Bounds on the spin states of a tetrahedron of two-orbital ions with five electrons

The cluster has eight orbitals and five electrons, with model parameters in eV:
- ions A, B, C and D: orbitals a and b at ε = 0, with b raised by 0.5; U = 4, J = 0.8
Each atom has Σ εᵢnᵢ + U Σ nᵢ↑nᵢ↓, plus Kanamori's (U − 5J/2)nᵢnⱼ − 2J Sᵢ·Sⱼ + J(c†ᵢ↑c†ᵢ↓cⱼ↓cⱼ↑ + h.c.) for each pair of its orbitals. The hopping −t Σσ (c†ᵢσ cⱼσ + h.c.) has t = 0.6 for A(a)–B(a), B(a)–C(a), C(a)–D(a), A(a)–D(a), A(a)–C(a) and B(a)–D(a).

E(S) is this finite model's lowest energy with total spin S, measured from 2.1 eV, the rounded minimum without hopping. Which spin is lowest, and how much of the Hilbert space does a proof need?

Bounds are rounded outwards (lower ones down, upper ones up, after a tiny safety margin that can shift even round values). Differences and percentages come from the printed numbers.

Write n(s) for an atom with n electrons and spin s. The atomic multiplets used below are
- A, B, C and D: 0(0) at 0; 1(1/2) at 0 and 0.5; 2(1) at 2.1; 2(0) at 3.557, 3.7 and 5.443; 3(1/2) at 8.5

Sort the states of spin S into classes by the multiplet on each atom, merging classes that differ by a symmetry of the bond pattern. If a state's parts have lengths xₖ, then ⟨H⟩ ≥ Σ fₖxₖ² − 2Σ τₖₗxₖxₗ, where fₖ is class k's atomic energy and τₖₗ, for l < k, is the norm of the hopping between two classes. So this comparison matrix's lowest eigenvalue bounds E(S) from below. H also conserves the parity of the electron count in each of {A(a), B(a), C(a), D(a)}, A(b), B(b), C(b) and D(b), so each parity sector can have its own matrix, and E(S) is at least the least of their bounds. Numerically a lowest state lies in (even, even, odd, odd, odd) for S = 1/2, (even, odd, even, odd, odd) for S = 3/2 and (odd, odd, odd, odd, odd) for S = 5/2. There the matrix has eight classes for S = 1/2, seven classes for S = 3/2 and one class for S = 5/2. Hopping within a class lowers f by the amount shown.

class | A B C D | f | τ to earlier rows, S = 1/2 | τ to earlier rows, S = 3/2 | τ to earlier rows, S = 5/2 | x² at the bound, S = 3/2 | true weight
1 | 2(1) 1(1/2) 1(1/2) 1(1/2) | 1 | 0.900 within | 1.20 within | no such state | 0.635 | 0.691
2 | 2(1) 1(1/2) 1(1/2) 1(1/2) | 1.5 | no such state | no such state | 1.80 within | – | –
3 | 2(0) 1(1/2) 1(1/2) 1(1/2) | 2.6 | 0.900 to 1, 0.600 within | 0.849 to 1, 0.600 within | no such state | 0.089 | 0.044
4 | 2(1) 2(1) 1(1/2) 0(0) | 2.6 | 1.12 to 1, 0.900 within | 1.12 to 1, 0.900 within | no such state | 0.129 | 0.125
5 | 2(0) 1(1/2) 1(1/2) 1(1/2) | 2.957 | 1.11 to 1, 0.643 to 3 | 1.11 to 1, 0.643 to 3 | no such state | 0.052 | 0.065
6 | 2(1) 2(0) 1(1/2) 0(0) | 4.2 | 0.735 to 1, 0.735 to 3, 0.600 to 4, 0.520 within | 0.735 to 1, 0.849 to 3, 0.671 to 4, 0.900 within | no such state | 0.062 | 0.041
7 | 2(0) 1(1/2) 1(1/2) 1(1/2) | 4.843 | 0.617 to 1, 0.356 to 3 | 0.617 to 1, 0.356 to 3 | no such state | 0.008 | 0.009
8 | 2(0) 2(0) 1(1/2) 0(0) | 5.8 | 0.949 to 3, 0.735 to 6, 0.300 within | no such state | no such state | – | –
9 | 3(1/2) 1(1/2) 1(1/2) 0(0) | 7.4 | 0.735 to 1, 0.424 to 3, 1.35 to 4, 0.949 to 6, 0.671 to 8 | 0.735 to 1, 0.424 to 3, 1.20 to 4, 1.20 to 6 | no such state | 0.025 | 0.025

With their entries unrounded, the matrices' lowest eigenvalues are at least −1.6200, −1.7863 and −0.3001. Next, keep all states below a cut in f. Alone they give an upper bound. Keeping their coupling to the rest, whose own block is replaced by floors from its comparison matrix, gives a lower bound. For S = 3/2 the cuts keep 48, 204, 384 and 504 of 504 states. The last row is a verified diagonalization, and the others took 4.5 s in all.

method | E(1/2) | E(3/2) | E(5/2)
classes by charge alone | ≥ −2.6350 | ≥ −2.1706 | ≥ −0.9001
classes by multiplet | ≥ −2.3790 | ≥ −2.1810 | ≥ −0.7423
classes by multiplet and parity | ≥ −2.3790 | ≥ −2.1810 | ≥ −0.7423
cut at 1 eV | [−2.379, −0.099] | [−2.181, −0.099] | [−0.635, −0.099]
cut at 3 eV | [−1.627, −0.836] | [−1.215, −0.820] | [−0.3001, −0.2999]
cut at 6 eV | [−1.240, −1.020] | [−1.213, −1.003] | [−0.3001, −0.2999]
cut at 10 eV | [−1.2074, −1.2073] | [−1.2126, −1.2125] | [−0.3001, −0.2999]
all states | [−1.20733, −1.20732] | [−1.21251, −1.21250] | [−0.30001, −0.29999]

For S = 3/2 the multiplet bound in the sector shown misses the last row's upper end by 0.5738 eV, or 47% of |E(3/2)|, which measures the gain from hopping. Making the true state's couplings between classes all negative changes nothing, so the slack comes from its parts not attaining the norms and floors. Finer classes needn't help: for S = 3/2, splitting the charge classes by multiplet lowers the bound. The ground state is a quartet, and the doublet is 5.17 to 5.19 meV higher. Given its upper bound, the rows down to the cut at 10 eV already exclude the other spins shown. Comparing the bounds by multiplet and parity with each other would wrongly favour S = 1/2.

With every hopping scaled, the bound by multiplet and parity and a numerical eigenvector give these brackets.

factor | E(1/2) | E(3/2) | E(5/2) | width/|E(3/2)|
0.25 | [−0.107, −0.067] | [−0.082, −0.046] | [−0.00001, 0.00001] | 78%
0.5 | [−0.500, −0.259] | [−0.423, −0.178] | [−0.00001, 0.00001] | 138%
1.5 | [−4.650, −2.769] | [−4.225, −2.759] | [−1.570, −1.199] | 53%
2 | [−7.070, −4.420] | [−6.380, −4.405] | [−2.506, −2.099] | 45%